Density-matrix conditions for an open chain of 4 sites in the attractive Hubbard model

The four sites have one orbital each, and the three bonds are 1–2–3–4. The Hamiltonian is H = −t Σ hᵢⱼ + U Σ nᵢ↑nᵢ↓, where hᵢⱼ = Σσ (c†ᵢσ cⱼσ + h.c.) hops along a bond. Here t = 1 and U = −4, so energies are in units of t.

We bound E₀, the lowest energy of this finite lattice model with four electrons and any spin, by minimizing ⟨H⟩ under conditions that every two-electron density matrix obeys. The dual solutions are verified in interval arithmetic.

Bounds are rounded outwards (lower ones down, upper ones up, after a tiny safety margin that can shift even round values). Gaps, gains and their percentages come from the printed numbers, and those marked ≤ are rounded up.

The one-electron levels are ±1.618 and ±0.618, so four free electrons close a shell below a gap of 1.236. The best determinant found gives E₀ ≤ −9.4343 and a numerical eigenvector of spin 0 over 36 determinants gives E₀ ≤ −9.9531, a correlation energy of 0.5188.

Averaged over spin rotations and the symmetry (1↔4, 2↔3), the one- and two-electron density matrices have 50 distinct entries, which fix ⟨H⟩ and are tied by ⟨Σnᵢ⟩ = 4 and ⟨c†c(Σnᵢ − 4)⟩ = 0. Condition D asks for ⟨A†A⟩ ≥ 0 for every combination A of products cc, which gives blocks of 10 singlet and 6 triplet pairs. Alone, it lets all 6 electron pairs take the ground state of two electrons with the one-body terms divided by 3. That energy is at least −4.1848 for a singlet and −0.7454 for a triplet, so E₀ ≥ 6×(−4.1848) = −25.1088. This puts 2.30 electrons in one orbital.

Q does the same for c†c†, and G for c†c less a constant, with 16 charge and 16 spin operators. T1 and T2 ask for ⟨A†A + AA†⟩ ≥ 0 with A made of ccc or of c†cc, in which three-electron terms cancel; T2 has 64 spin-½ and 24 spin-3/2 operators. Symmetry splits the blocks further.

conditions | largest block | seconds | E₀ ≥ | gap/correlation energy
DQ | 6 | 0.03 | −24.001 | 2708%
DG | 8 | 0.04 | −10.0148 | 12%
DQG | 8 | 0.04 | −10.0042 | 9.8%
DQG + T1 | 10 | 0.06 | −9.9549 | 0.35%
DQG + T2 terms within a bond | 11 | 0.06 | −9.9970 | 8.5%
DQG + T2 terms on any two sites | 20 | 0.07 | −9.9555 | 0.46%
DQG + T1 + T2 | 32 | 0.1 | −9.9532 | ≤0.02%

The optima found violate the missing conditions by these lowest eigenvalues, for A with a unit vector of coefficients over distinct products of spin orbitals.

optimum | Q (singlet, triplet) | G (charge, spin) | T1 (spin ½, 3/2) | T2 (spin ½, 3/2)
D | −0.75, −0.75 | −1.6, −2.3 | −0.88, −0.88 | −2.3, −2.3
DQ | imposed | ≈ 0, −1.0 | −0.50, −0.50 | −1.0, −1.0
DG | −0.043, −0.00049 | imposed | −0.056, −0.0039 | −0.074, −0.056
DQG | imposed | imposed | −0.019, −0.00059 | −0.032, −0.019
DQG + T1 | imposed | imposed | imposed | −0.0023, ≈ 0

A most violated T2 operator at the DQG optimum has 16%, 77% and 7% of its weight on one, two and three sites. Of the 0.0510 that T1 and T2 gain together, T1 alone brings 97% and T2 within bonds 14%. Taking one block out of DQG lowers its unrounded bound by 13.996 for G's spin block, 0.035 for G's charge block, 0.010 for D's singlets and 0.010 for Q's singlets, and by under 0.001 for D's triplets or Q's triplets. Some of the uncertified optimal moments compare with the symmetry-averaged trial state's as follows.

moment | DQ | DQG | all five | trial state
⟨n₁↑n₁↓⟩ | 1.500 | 0.431 | 0.427 | 0.427
⟨n₂↑n₂↓⟩ | 1.500 | 0.407 | 0.403 | 0.403
⟨h₁₂⟩ | 0.000 | 1.273 | 1.313 | 1.313
⟨h₂₃⟩ | 0.000 | 0.755 | 0.685 | 0.685
⟨S₁·S₂⟩ | 0.000 | −0.089 | −0.098 | −0.098
⟨S₂·S₃⟩ | 0.000 | −0.040 | −0.040 | −0.040
natural occupation 1 | 1.000 | 1.789 | 1.789 | 1.789
natural occupation 2 | 1.000 | 1.606 | 1.624 | 1.624
natural occupation 3 | 1.000 | 0.394 | 0.376 | 0.376
natural occupation 4 | 1.000 | 0.211 | 0.211 | 0.211

As the electron number N varies, the first three rungs give these lower bounds.

N | best determinant | trial spin | E₀ ≤ | DQ | DG | DQG | last gap/correlation energy
2 | −4.99761 | 0 | −5.41289 | −5.41290 | −5.41290 | −5.41290 | ≤0.01%
3 | −6.191 | 1/2 | −6.623 | −12.950 | −7.616 | −7.616 | 230%
4 | −9.4343 | 0 | −9.9531 | −24.001 | −10.0148 | −10.0042 | 9.8%
5 | −10.191 | 1/2 | −10.623 | −16.950 | −11.828 | −11.616 | 230%
6 | −12.99761 | 0 | −13.41289 | −13.41291 | −13.480 | −13.41290 | ≤0.01%